A one-dimensional mixture of four Bose gases and one Fermi gas with contact repulsion

Spinless particles fill an infinite line, with ħ = 1, total density 1 and pair potentials λc δ(x − x′). We bound the ground-state energy per particle, E, at λ = 0.02, 0.2, 0.5 and 2.

Species | Density | Mass | c with A | c with B | c with C | c with D | c with E
A (boson) | 0.2 | 1 | 8 | 1 | 2 | 3 | 1
B (boson) | 0.2 | 4 | 1 | 3 | 4 | 0 | 2
C (boson) | 0.3 | 0.5 | 2 | 4 | 4 | 3 | 1
D (boson) | 0.2 | 2 | 3 | 0 | 3 | 5 | 1
E (fermion) | 0.1 | 1 | 1 | 2 | 1 | 1 | –

Bounds on E and e(γ) are rounded outwards (lower ones down, upper ones up). Gaps come from the printed numbers.

A Lieb–Liniger gas of density n, inverse mass μ and coupling g has the energy density μn³e(γ)/2, with γ = g/(μn). Here e rises from γ at weak coupling to π²/3, and is enclosed from its integral equation, at the unrounded γ. The lowest state of any symmetry is bosonic, so this is a lower bound for any set of species that share μ and g. Split H into such pieces, where the μ's of those that hold a species add to at most its 1/mass, and the g's of those that hold a pair to at most its λc. The pieces' energies add to a lower bound. Like fermions never meet, so their coupling counts as ∞.

λ | Piece | n | μ | g | γ | e(γ) ≥ | Energy
0.02 | ABCE | 0.8 | 0.052 | 0.0081 | 0.195 | 0.1606 | 0.00214
0.02 | ACDE | 0.8 | 0.075 | 0.0119 | 0.198 | 0.1633 | 0.00314
0.02 | ABC | 0.7 | 0.086 | 0.0119 | 0.198 | 0.1628 | 0.00240
0.02 | ACD | 0.7 | 0.063 | 0.0081 | 0.184 | 0.1524 | 0.00165
0.02 | AD | 0.4 | 0.16 | 0.04 | 0.625 | 0.4402 | 0.00225
0.02 | BC | 0.5 | 0.048 | 0.0081 | 0.338 | 0.2616 | 0.00078
0.02 | BE | 0.3 | 0.064 | 0.0319 | 1.66 | 0.9263 | 0.00080
0.02 | CD | 0.5 | 0.187 | 0.0319 | 0.341 | 0.2640 | 0.00309
0.02 | DE | 0.3 | 0.015 | 0.0081 | 1.80 | 0.9786 | 0.00020
0.02 | A | 0.2 | 0.564 | 0.08 | 0.709 | 0.4878 | 0.00110
0.02 | E | 0.1 | 0.794 | ∞ | ∞ | 3.289 | 0.00131
So E ≥ 0.0188. Unused coupling: BC 0.0519, CD 0.0081.
0.2 | ABE | 0.5 | 0.043 | 0.081 | 3.77 | 1.535 | 0.0041
0.2 | ACD | 0.7 | 0.37 | 0.4 | 1.54 | 0.8802 | 0.0559
0.2 | ADE | 0.5 | 0.064 | 0.119 | 3.72 | 1.524 | 0.0061
0.2 | BCE | 0.6 | 0.165 | 0.2 | 2.02 | 1.057 | 0.0188
0.2 | AB | 0.4 | 0.037 | 0.119 | 8.04 | 2.150 | 0.0025
0.2 | AD | 0.4 | 0.025 | 0.0807 | 8.07 | 2.152 | 0.0017
0.2 | BE | 0.3 | 0.005 | 0.119 | 79.3 | 3.130 | 0.0002
0.2 | CD | 0.5 | 0.037 | 0.06 | 3.24 | 1.413 | 0.0033
0.2 | DE | 0.3 | 0.0035 | 0.0807 | 76.9 | 3.125 | 0.0001
0.2 | A | 0.2 | 0.461 | 0.8003 | 8.68 | 2.207 | 0.0041
0.2 | C | 0.3 | 1.428 | 0.14 | 0.327 | 0.2543 | 0.0049
0.2 | D | 0.2 | 0.0005 | 0.2596 | 2600 | 3.284 | 7×10⁻⁶
0.2 | E | 0.1 | 0.7195 | ∞ | ∞ | 3.289 | 0.0012
So E ≥ 0.102. Unused coupling: AD 0.0003, BB 0.081, BC 0.6, CD 0.14, DE 0.0003.
0.5 | ACDE | 0.8 | 0.33 | 0.5 | 1.89 | 1.0128 | 0.08556
0.5 | ABC | 0.7 | 0.18 | 0.33 | 2.62 | 1.2468 | 0.03849
0.5 | ACD | 0.7 | 0.09 | 0.169 | 2.68 | 1.2651 | 0.01953
0.5 | AB | 0.4 | 0.016 | 0.169 | 26.4 | 2.8454 | 0.00146
0.5 | AD | 0.4 | 0.0793 | 0.831 | 26.2 | 2.8423 | 0.00721
0.5 | BC | 0.5 | 0.054 | 0.18 | 6.67 | 2.0035 | 0.00676
0.5 | A | 0.2 | 0.3047 | 2.001 | 32.8 | 2.9243 | 0.00356
0.5 | C | 0.3 | 1.346 | 0.821 | 2.03 | 1.0617 | 0.01929
0.5 | D | 0.2 | 0.0007 | 1 | 7140 | 3.2880 | 0.00001
0.5 | E | 0.1 | 0.67 | ∞ | ∞ | 3.2898 | 0.00110
So E ≥ 0.182. Unused coupling: AB 0.001, AC 0.001, BB 0.821, BC 1.49, BE 1, CD 0.831.
2 | ABCE | 0.8 | 0.25 | 0.99 | 4.95 | 1.760 | 0.1126
2 | ACDE | 0.8 | 0.26 | 1.01 | 4.86 | 1.744 | 0.1161
2 | ACD | 0.7 | 0.24 | 1.4 | 8.33 | 2.177 | 0.0896
2 | AC | 0.5 | 0.25 | 0.577 | 4.62 | 1.702 | 0.0266
2 | C | 0.3 | 1 | 4.023 | 13.4 | 2.505 | 0.0338
2 | E | 0.1 | 0.49 | ∞ | ∞ | 3.289 | 0.0008
So E ≥ 0.379. Unused coupling: AA 12.023, AB 1.01, AC 0.023, AD 3.59, BB 5.01, BC 7.01, BE 3.01, CD 3.59, DD 7.59, DE 0.99.

From above, a group of species shares one Lieb–Liniger wavefunction, with μ averaged over its particles and g over its pairs. Groups that overlap are independent, and add the mean field λc n n′ for each two of their species. Separate domains divide the line; n is then the density inside one, and its energy is weighted by its share.

λ | Group | Domain (share) | n | μ | g | γ | e(γ) ≤ | Energy
0.02 | A | 1 (0.69) | 20/69 | 1 | 0.16 | 0.552 | 0.3975 | 0.00334
0.02 | C | 1 (0.69) | 10/23 | 2 | 0.08 | 0.0920 | 0.08071 | 0.00458
0.02 | E | 1 (0.69) | 10/69 | 1 | ∞ | ∞ | 3.290 | 0.00346
0.02 | B | 2 (0.31) | 20/31 | 0.25 | 0.06 | 0.372 | 0.2847 | 0.00296
0.02 | D | 2 (0.31) | 20/31 | 0.5 | 0.1 | 0.310 | 0.2430 | 0.00506
Mean field adds 0.00493, so E ≤ 0.0244.
0.2 | A | 1 (0.67) | 20/67 | 1 | 1.6 | 5.36 | 1.827 | 0.0163
0.2 | C | 1 (0.67) | 30/67 | 2 | 0.8 | 0.893 | 0.5859 | 0.0352
0.2 | E | 1 (0.67) | 10/67 | 1 | ∞ | ∞ | 3.290 | 0.0037
0.2 | B | 2 (0.33) | 20/33 | 0.25 | 0.6 | 3.96 | 1.577 | 0.0145
0.2 | D | 2 (0.33) | 20/33 | 0.5 | 1 | 3.30 | 1.428 | 0.0262
Mean field adds 0.0507, so E ≤ 0.147.
0.5 | A | 1 (0.69) | 20/69 | 1 | 4 | 13.8 | 2.523 | 0.0212
0.5 | C | 1 (0.69) | 10/23 | 2 | 2 | 2.30 | 1.151 | 0.0653
0.5 | E | 1 (0.69) | 10/69 | 1 | ∞ | ∞ | 3.290 | 0.0035
0.5 | B | 2 (0.31) | 20/31 | 0.25 | 1.5 | 9.30 | 2.259 | 0.0235
0.5 | D | 2 (0.31) | 20/31 | 0.5 | 2.5 | 7.75 | 2.123 | 0.0442
Mean field adds 0.1232, so E ≤ 0.281.
2 | AC | 1 (0.75) | 2/3 | 1.6 | 7.36 | 6.90 | 2.0311 | 0.3611
2 | E | 1 (0.75) | 2/15 | 1 | ∞ | ∞ | 3.2899 | 0.0029
2 | B | 2 (0.25) | 0.8 | 0.25 | 6 | 30.0 | 2.8934 | 0.0463
2 | D | 2 (0.25) | 0.8 | 0.5 | 10 | 25.0 | 2.8237 | 0.0904
Mean field adds 0.1333, so E ≤ 0.634.

Method | λ = 0.02 | λ = 0.2 | λ = 0.5 | λ = 2
E ≥, pieces of one species (0.04 s per λ) | 0.0088 | 0.038 | 0.059 | 0.091
E ≥, pieces of up to two species (0.2 s) | 0.0160 | 0.083 | 0.139 | 0.255
E ≥, pieces of up to three species (0.3 s) | 0.0188 | 0.102 | 0.177 | 0.348
E ≥, pieces of up to four species (0.4 s) | 0.0188 | 0.102 | 0.182 | 0.379
E ≥, pieces of up to five species (0.4 s) | 0.0188 | 0.102 | 0.182 | 0.379
E ≤, all independent | 0.0251 | 0.201 | 0.465 | 1.712
E ≤, one group | 1.7272 | 1.728 | 1.728 | 1.728
E ≤, all apart | 0.0650 | 0.336 | 0.580 | 1.028
E ≤, best grouping | 0.0244 | 0.147 | 0.281 | 0.634
best gap/upper bound | 23% | 31% | 35% | 40%